Two-electron density-matrix bounds for doublet CoCO, (7e, 5o)

The model geometry, chosen for the doublet, is linear, with these bond lengths in Å: Co–C 1.65; C–O 1.18. H is the Coulomb Hamiltonian of 7 electrons in the 5 natural orbitals of a ²A₂ CASSCF/cc-pVDZ solution, with 17 inner orbitals (11 a₁, 3 b₁, 3 b₂) kept full. This finite model is defined by its integrals in double precision, and its lower bounds say nothing about the continuum.

Orbitals (C2v labels; main atomic weights):
1 (b₁), 2 (b₂): Co 3dπ
3 (a₁): σ on Co; Co 4s 49%, Co 3d 49%
4 (a₂): Co 3dδ
5 (a₁): σ on Co; Co 3d 44%, Co 4s 38%

The determinant Φ with occupations |22210⟩ and unpaired spins up lies at −1493.9586 hartree. E is H's lowest doublet eigenvalue, in millihartree (mEh) from there, and −E will be called the correlation energy. How closely does each positivity condition bound E, and what does it forbid?

Energy bounds are rounded outwards (lower ones down, upper ones up). The gaps and percentages that follow come from the printed numbers, and are rounded up where marked ≤ and down where marked ≥.

⟨H⟩ is linear in the one- and two-electron density matrices (the moments), so its minimum under conditions that every state obeys is a lower bound, here certified in interval arithmetic. The minimizing moments are called the optimum. With annihilators a, occupations n = a†a and their total N, ⟨B†B⟩ ≥ 0 for any linear combination B of monomials aa (D), a†a† (Q) or a†a (G). For aaa (T1) or a†aa (T2), the three-electron terms cancel in ⟨B†B + BB†⟩ ≥ 0. With S_z = S = 1/2, the sum rules are ⟨X(N↑ − 4)⟩ = ⟨X(N↓ − 3)⟩ = ⟨XS₊⟩ = 0 for X = 1 or a†a. They fix 6 ↑↑, 12 ↑↓ and 3 ↓↓ electron pairs, and 0, 2 and 1 hole pairs. The 141 distinct moments fill blocks of these sizes.
operators | A₁ | A₂ | B₁ | B₂
D, Q, ΔS_z = 0 | 7 | 6 | 6 | 6
D, Q, ΔS_z = ±1 | 1 | 3 | 3 | 3
G, ΔS_z = 0 | 14 | 12 | 12 | 12
G, ΔS_z = ±1 | 7 | 6 | 6 | 6
T1, ΔS_z = ±1/2 | 11 | 13 | 13 | 13
T1, ΔS_z = ±3/2 | 1 | 3 | 3 | 3
T2, ΔS_z = ±1/2 | 43 | 44 | 44 | 44
T2, ΔS_z = ±3/2 | 11 | 13 | 13 | 13

H couples Φ by V = 136 mEh to a function with occupations |22012⟩ that lies Δ = 195 above it, so those two alone reach about Δ/2 − √(V² + Δ²/4) = −70. Full CI (10 ²A₂ functions) gives a state Ψ with the leading weights |22210⟩ 0.6766, |22012⟩ 0.1868, |22111⟩ 0.1359, |11221⟩ 0.0003, |20212⟩ 0.0002, |02212⟩ 0.0002 and occupations 1.999, 1.999, 1.491, 1.000, 0.511. Ψ proves E ≤ −82.2128 and is numerically exact, so a lower bound's gap to that is its own slack. Among cheaper upper bounds, CISD (8 functions) gives −82.2096, with excitations counted by orbital occupations.

In the ladder, Pauli caps each spin orbital at one electron. An eigenvalue is the least value of a condition's mean square over B with coefficients of norm 1, and the last column has those below −10⁻⁵ of the next two conditions, at each optimum.
conditions | E ≥ | gap | gap over −E | seconds | eigenvalues
D | −853 | 770.7872 | 938% | 0.02 | Q −2.5, G −8.2
D+Pauli | −613 | 530.7872 | 646% | 0.01 | Q −0.98, G −3.5
DQ | −82.587 | 0.3742 | 0.46% | 0.02 | G −0.0057, T1 −0.0047
DG | −89.00 | 6.7872 | 8.3% | 0.03 | Q −0.12, T1 −0.046
DQG | −82.2195 | 0.0067 | 0.0081% | 0.04 | T2 −0.00047
DQG+T1 | −82.2194 | 0.0066 | 0.0080% | 0.07 | T2 −0.00047
DQG+T2 | −82.2129 | 0.0001 | ≤ 0.00013% | 0.2 | –
DQG+T1+T2 | −82.2129 | 0.0001 | ≤ 0.00013% | 0.2 | –

D alone lets orbital 4 [Co 3dδ] hold 3.27 electrons, and Pauli closes 31% of the D gap.

The D+Pauli optimum violates Q, for example on orbitals 3 [σ on Co], 4 [Co 3dδ] and 5 [σ on Co]. Take B₁ = a†₃↑a†₄↑ and B₂ = a†₄↑a†₅↑.
rounded mean of | Ψ | D+Pauli
B₁†B₁ = (1−n₃↑)(1−n₄↑) = 1 − n₃↑ − n₄↑ + n₃↑n₄↑ | 0.000 | 0.265
B₂†B₂ = (1−n₄↑)(1−n₅↑) = 1 − n₄↑ − n₅↑ + n₄↑n₅↑ | 0.000 | 0.002
B₁†B₂ = (1 − n₄↑)a†₅↑a₃↑ | 0.000 | 0.711
In the last column the cross term's size exceeds the Cauchy–Schwarz limit √(0.265×0.002) = 0.023. For B = B₁ − B₂, ⟨B†B⟩ = 0.265 + 0.002 − 2×0.711 = −1.155, against 0.000 in Ψ. In all, Q closes 99.9% of the D+Pauli gap. Imposing this 2×2 block alone gives E ≥ −605, or 1.5% of the gain from Q. All of Q on these 3 orbitals gives E ≥ −435, or 34% of that gain.

The DQ optimum violates G, for example on orbitals 4 [Co 3dδ] and 5 [σ on Co]. For B = a†₅↑a₄↓, B†B = n₄↓(1−n₅↑) = n₄↓ − n₄↓n₅↑ has the rounded mean 0.000 in Ψ, but −0.004 in that optimum. In all, G closes 98% of the DQ gap. Imposing this inequality alone gives E ≥ −82.575, or 3.3% of the gain from G. All of G on these 2 orbitals gives E ≥ −82.535, or 14% of that gain.

The DG optimum violates Q, for example on orbitals 2 [Co 3dπ] and 4 [Co 3dδ]. Take B₁ = a†₂↑a†₂↓ and B₂ = a†₄↑a†₄↓.
rounded mean of | Ψ | DG
B₁†B₁ = (1−n₂↑)(1−n₂↓) = 1 − n₂↑ − n₂↓ + n₂↑n₂↓ | 0.000 | 0.005
B₂†B₂ = (1−n₄↑)(1−n₄↓) = 1 − n₄↑ − n₄↓ + n₄↑n₄↓ | 0.000 | 0.002
B₁†B₂ = a₂↓a₂↑a†₄↑a†₄↓ = a†₄↑a†₄↓a₂↓a₂↑ | 0.000 | −0.046
In the last column the cross term's size exceeds the Cauchy–Schwarz limit √(0.005×0.002) = 0.003. For B = B₁ + B₂, ⟨B†B⟩ = 0.005 + 0.002 − 2×0.046 = −0.085, against 0.000 in Ψ. In all, Q closes 99.9% of the DG gap. Imposing this 2×2 block alone gives E ≥ −87.54, or 22% of the gain from Q. All of Q on these 2 orbitals gives E ≥ −87.31, or 25% of that gain.

T1 adds next to nothing to DQG.

The DQG optimum violates T2, for example on orbitals 1 [Co 3dπ], 4 [Co 3dδ] and 5 [σ on Co]. Take B₁ = a†₁↑a₅↓a₄↓ and B₂ = a†₅↑a₄↓a₁↓ (braces are anticommutators).
rounded mean of | Ψ | DQG
{B₁†, B₁} = (1−n₁↑)n₄↓n₅↓ + n₁↑(1−n₄↓)(1−n₅↓) = n₁↑ − n₁↑n₄↓ − n₁↑n₅↓ + n₄↓n₅↓ | 0.69921 | 0.69927
{B₂†, B₂} = n₁↓n₄↓(1−n₅↑) + (1−n₁↓)(1−n₄↓)n₅↑ | 0.00022 | 0.00013
{B₁†, B₂} = [n₄↓ + (1−n₄↓)]a†₅↑a†₅↓a₁↓a₁↑ = a†₅↑a†₅↓a₁↓a₁↑ | −0.01208 | −0.01259
In the last column the cross term's size exceeds the Cauchy–Schwarz limit √(0.69927×0.00013) = 0.00953. For B = B₁ + 40B₂, ⟨B†B + BB†⟩ = 0.69927 + 1600×0.00013 − 80×0.01259 = −0.09993, against 0.08481 in Ψ. In all, T2 closes 99% of the DQG gap. Imposing this 2×2 block alone gains next to nothing. All of T2 on these 3 orbitals gives E ≥ −82.2184, or 17% of the gain from T2.

T2 closes 98% of the DQG+T1 gap. Its eigenvalue −0.00047 at that optimum belongs to B = 0.50 a†₄↓a₅↓a₃↓ − 0.46 a†₂↓a₃↓a₁↓ − 0.46 a†₁↓a₃↓a₂↓ + 0.36 a†₅↓a₄↓a₃↓ − 0.23 a†₁↑a₃↓a₂↑ + …

The optima's moments, here and above, are uncertified. In this selection, n with no arrow counts both spins, and S is an orbital's spin.
rounded mean of | Ψ | DQG+T1+T2 | DQG+T1 | DQG | DQ
n₁, n₂ | 1.999 | 1.999 | 1.999 | 1.999 | 1.995
n₃ | 1.491 | 1.491 | 1.491 | 1.491 | 1.497
n₄ | 1.000 | 1.000 | 1.000 | 1.000 | 1.000
n₅ | 0.511 | 0.511 | 0.511 | 0.511 | 0.513
a†₅↑a†₅↓a₃↓a₃↑ | −0.356 | −0.356 | −0.355 | −0.355 | −0.355
a†₅↑a†₅↓a₁↓a₁↑ | −0.012 | −0.012 | −0.013 | −0.013 | −0.027
a†₃↑a†₃↓a₁↓a₁↑ | 0.006 | 0.006 | 0.007 | 0.007 | 0.014
S₄·S₅ | −0.068 | −0.068 | −0.068 | −0.068 | −0.072
S₃·S₄ | −0.068 | −0.068 | −0.068 | −0.068 | −0.063

So −82.2129 ≤ E ≤ −82.2128. CISD provably holds at least 82.2096/82.2195 ≥ 99.9% of the correlation energy by DQG, and 82.2096/82.2129 ≥ 99.9% by DQG+T1+T2.